BN¹¹⁺ at a bond length of 0.8, lowest π state: a moment bootstrap for the energy, and which identities to add

An electron moves around two fixed nuclei on the z axis: A, of charge 7, at z = −0.4, and B, of charge 5, at z = 0.4. Its distances are a from A and b from B. E is the lowest level with angular momentum 1 about the z axis. In atomic units, without the constant Coulomb energy between A and B,
  H = −∇²/2 + V, with V = −7/a − 5/b.
A large variational calculation gives E ≈ −11.99322 (computed), and the continuum for this symmetry starts at 0. The task is to prove a lower bound without a basis set.

The configurations are |a − b| ≤ 0.8 ≤ a + b. Let c = (a² + b² − 0.64)/(2ab), the cosine of the angle between the directions to A and B. The lowest state is unique and has no nodes beyond those that its symmetry forces, so it is χ times a function of a and b, where χ = x + iy. As ∇²χ = 0, ∇²(χf) = χΔf, where Δf = ∇²f + 2∇χ·∇f/χ. Then
  |∇a|² = 1, |∇b|² = 1, ∇a·∇b = c, Δa = 4/a, Δb = 4/b.

Let ψ be the lowest state, ⟨X⟩ the mean of X with weight |ψ|², and g = ∇ ln(ψ/χ). For any function f, ⟨f(H − E)⟩ = 0, which after integrating by parts reads
  ⟨f|g|²/2 + f(V − E) − Δf/4⟩ = 0.
For any vector field Y, integrating by parts gives
  ⟨Y·g + div Y/2⟩ = 0,
where div includes the weight |χ|², so that div(h∇v) = ∇h·∇v + hΔv. Here Y and ∇f must stay bounded near the charges, have no jumps, and grow at most like a power, so that no boundary term is left. The bootstrap keeps a few of these identities, forgets that they come from a wave function, and allows any probability distribution of the configuration and of g that satisfies them. The bound is the lowest energy of any allowed distribution. An identity that this distribution already satisfies can't improve it alone. One that it violates may not either, if other distributions tie with it. To prove a bound, add the identities with multipliers, so that f and Y become sums. Completing the square in g gives
  ⟨f(V − E) − Δf/4 + div Y/2 − |Y|²/(2f)⟩ ≤ 0, provided that f ≥ 0.
So if the function in these brackets is nowhere negative with E₀ in place of E, then (E − E₀)⟨f⟩ ≥ 0, and E ≥ E₀. “Proved” means that this was verified rigorously for all configurations by Bernstein subdivision. Proved bounds are rounded down, and the gaps and their percentages come from the bounds and E as printed. Limits are for ε → 0⁺, and a vanishing probability can still add to a mean that is large there. The distributions are rounded, so they meet even the kept identities only to within about 3% of their terms.

Each round scans a list of 28 simple identities for single additions, taking each f with its matching Y. It also looks for groups, by adding all the identities up to some degree and, if they gain, dropping the least useful in turn. It sets aside additions that gain too little, are numerically doubtful, or would bring more than 6 new identities or 17 in all. Of the rest it keeps the one with the largest estimate of ln(old gap/new gap)/(n + 1), even if another has a better bound. Here n is the number of identities added, and the gap is to the computed E. Any other additions shown are picked afterwards, and only if their bounds are worse and don't nearly tie. The tests on the distributions also come afterwards, and play no part in the choice.

Start with (1), (2) and (3):
  (1) f = 1: ⟨|g|²⟩/2 − 7⟨1/a⟩ − 5⟨1/b⟩ − E = 0.
  (2) Y = ∇a: ⟨∇a·g⟩ + 2⟨1/a⟩ = 0.
  (3) Y = ∇b: ⟨∇b·g⟩ + 2⟨1/b⟩ = 0.
With f = 1 and Y = 3.5∇a + 2.5∇b, E ≥ −18 is proved, which leaves a gap of 6.0 to the computed E.
The allowed distribution with the lowest energy is about this one (computed), which no wave function has:
  probability 1 at a = 1, b = 1.8 (on the axis, on the side of A), with g = −3.5∇a − 2.5∇b
  probability 2.4ε at a = 0.8 + ε, b = ε (at B), with g = −3.5∇a − 2.5∇b
  probability 2ε at a = ε, b = 0.8 + ε (at A), with g = −3.5∇a − 2.5∇b

Round 1. Some of the candidate identities, tested on this distribution with E = −18:
  (4) f = b: ⟨b|g|²⟩/2 − ⟨1/b⟩ − 5 − 7⟨b/a⟩ − E⟨b⟩ = 0.
    Here the left side is 32.4 − 3.0 − 5.0 − 23.8 + 32.4 ≈ 33.0.
  (5) Y = b∇a: ⟨b∇a·g⟩ + 2⟨b/a⟩ + ⟨c⟩/2 = 0.
    Here the left side is −10.8 + 6.8 + 0.5 ≈ −3.5.
  (6) Y = b∇b: ⟨b∇b·g⟩ + 5/2 = 0.
    Here the left side is −10.8 + 2.5 ≈ −8.3.
  (7) Y = a∇a: ⟨a∇a·g⟩ + 5/2 = 0.
    Here the left side is −6.00 + 2.50 ≈ −3.50.
  (8) f = a²: ⟨a²|g|²⟩/2 − 5/2 − 5⟨a²/b⟩ − 7⟨a⟩ − E⟨a²⟩ = 0.
    Here the left side is 18.0 − 2.5 − 10.5 − 7.0 + 18.0 ≈ 16.0.
  (9) Y = a²∇a: ⟨a²∇a·g⟩ + 3⟨a⟩ = 0.
    Here the left side is −6.00 + 3.00 ≈ −3.00.
  (10) Y = a²∇b: ⟨a²∇b·g⟩ + 2⟨a²/b⟩ + ⟨ac⟩ = 0.
    Here the left side is −6.00 + 4.18 + 1.00 ≈ −0.82.
Adding identities to those kept so far would give (computed):
  (4), (5), (6) and (7): E ≥ −12.2
  (8), (9) and (10): E ≥ −13.7
Keep (4), (5), (6) and (7). Leaving one of them out would give, for example (computed):
  (4), (5) and (6) alone: E ≥ −13.6
  (4), (5) and (7) alone: E ≥ −12.6
With f = 1 + 0.741b and Y = (0.797 − 0.86a + 6b)∇a + (3.654 − 1.5b)∇b, E ≥ −12.194 is proved, which leaves a gap of 0.20.
The allowed distribution with the lowest energy is about this one (computed), which no wave function has:
  probability 0.571 at a = 0.605, b = 0.989 (on the side of A), with g = −3.58∇a − 1.25∇b
  probability 0.39 at a = 0.827, b = 0.433 (on the side of B), with g = −2.03∇a − 2.27∇b
  probability 0.032 at a = 0.08, b = 0.72 (between A and B, on the side of A), with g = −3.29∇a − 1.68∇b
  probability 0.007 at a = 3.2, b = 4 (on the axis, on the side of A), with g = −5.56∇a + 0.59∇b

Round 2. Some of the candidate identities, tested on this distribution with E = −12.194:
  (11) Y = a∇b: ⟨a∇b·g⟩ + 2⟨a/b⟩ + ⟨c⟩/2 = 0.
    Here the left side is −2.21 + 2.21 + 0.22 ≈ 0.22.
  (12) f = ab: ⟨ab|g|²⟩/2 − ⟨a/b⟩ − ⟨b/a⟩ − 5⟨a⟩ − 7⟨b⟩ − ⟨c⟩/2 − E⟨ab⟩ = 0.
    Here the left side is 5.32 − 1.10 − 1.43 − 3.46 − 5.49 − 0.22 + 6.98 ≈ 0.60.
  (13) Y = ab∇b: ⟨ab∇b·g⟩ + 5⟨a⟩/2 + ⟨bc⟩/2 = 0.
    Here the left side is −2.00 + 1.73 + 0.20 ≈ −0.07.
  (8) as above.
    Here the left side is 4.57 − 2.50 − 4.23 − 4.85 + 6.68 ≈ −0.33.
  (10) as above.
    Here the left side is −1.84 + 1.69 + 0.33 ≈ 0.18.
  (9) as above.
    Here the left side is −2.00 + 2.08 ≈ 0.08.
Adding identities to those kept so far would give (computed):
  (8), (10), (11), (12) and (13): E ≥ −12.028
  (11): E ≥ −12.144
  (8), (9) and (10): E ≥ −12.150
Keep (8), (10), (11), (12) and (13). Leaving one of them out would give, for example (computed):
  (8), (11), (12) and (13) alone: E ≥ −12.094
  (10), (11), (12) and (13) alone: E ≥ −12.094
With f = 1 + 0.362b + 0.23a² − 0.19ab and Y = (2.8477 − 0.74a + 2b)∇a + (1.2435 + 1.6a − 0.185b + 0.86a² − 1.03ab)∇b, E ≥ −12.029 is proved, which leaves a gap of 0.036.
The allowed distribution with the lowest energy is about this one (computed), which no wave function has:
  probability 0.525 at a = 0.445, b = 0.799 (on the side of A), with g = −3.25∇a − 1.27∇b
  probability 0.22 at a = 0.9, b = 1.3 (on the side of A), with g = −3.33∇a − 1.35∇b
  probability 0.12 at a = 1.18, b = 0.6 (on the side of B), with g = −2.26∇a − 2.49∇b
  probability 0.12 at a = 0.67, b = 0.33 (on the side of B), with g = −2.55∇a − 2.04∇b
  probability 0.015 at a = 0.1, b = 0.9 (on the axis, on the side of A), with g = −3.49∇a − 0.88∇b
  probability 0.0027ε² at a = 1/ε, b = 1/ε + 0.8 (far away, on the axis, on the side of A), with g = 4.25∇b

Round 3. Some of the candidate identities, tested on this distribution with E = −12.029:
  (14) f = b³: ⟨b³|g|²⟩/2 − 9⟨b⟩/2 − 7⟨b³/a⟩ − 5⟨b²⟩ − E⟨b³⟩ = 0.
    Here the left side tends to +∞.
  (15) Y = b³∇a: ⟨b³∇a·g⟩ + 2⟨b³/a⟩ + 3⟨b²c⟩/2 = 0.
    Here the left side tends to +∞.
  (16) Y = b³∇b: ⟨b³∇b·g⟩ + 7⟨b²⟩/2 = 0.
    Here the left side tends to +∞.
  (17) f = a: ⟨a|g|²⟩/2 − ⟨1/a⟩ − 7 − 5⟨a/b⟩ − E⟨a⟩ = 0.
    Here the left side is 5.47 − 1.86 − 7.00 − 4.63 + 7.88 ≈ −0.14.
  (18) Y = b²∇b: ⟨b²∇b·g⟩ + 3⟨b⟩ = 0.
    Here the left side is −2.46 + 2.49 ≈ 0.03.
Adding identities to those kept so far would give (computed):
  (14), (15) and (16): E ≥ −12.014
  (17): E ≥ −12.025
  (18): E ≥ −12.028
Keep (14), (15) and (16). Leaving one of them out would give, for example (computed):
  (14) and (15) alone: E ≥ −12.023
With f = 1 + 0.1608b + 0.12a² − 0.2ab + 0.025b³ and Y = (2.7402 − 0.97a + 1.5b − 0.007b³)∇a + (1.239 + 1.58a − 0.405b + 0.4a² − 1.15ab + 0.12b³)∇b, E ≥ −12.016 is proved, which leaves a gap of 0.023.
One more round was tried, but did not end in a better proved bound.

With 15 identities, the gap is 0.38% of the first one, and 0.19% of the binding energy.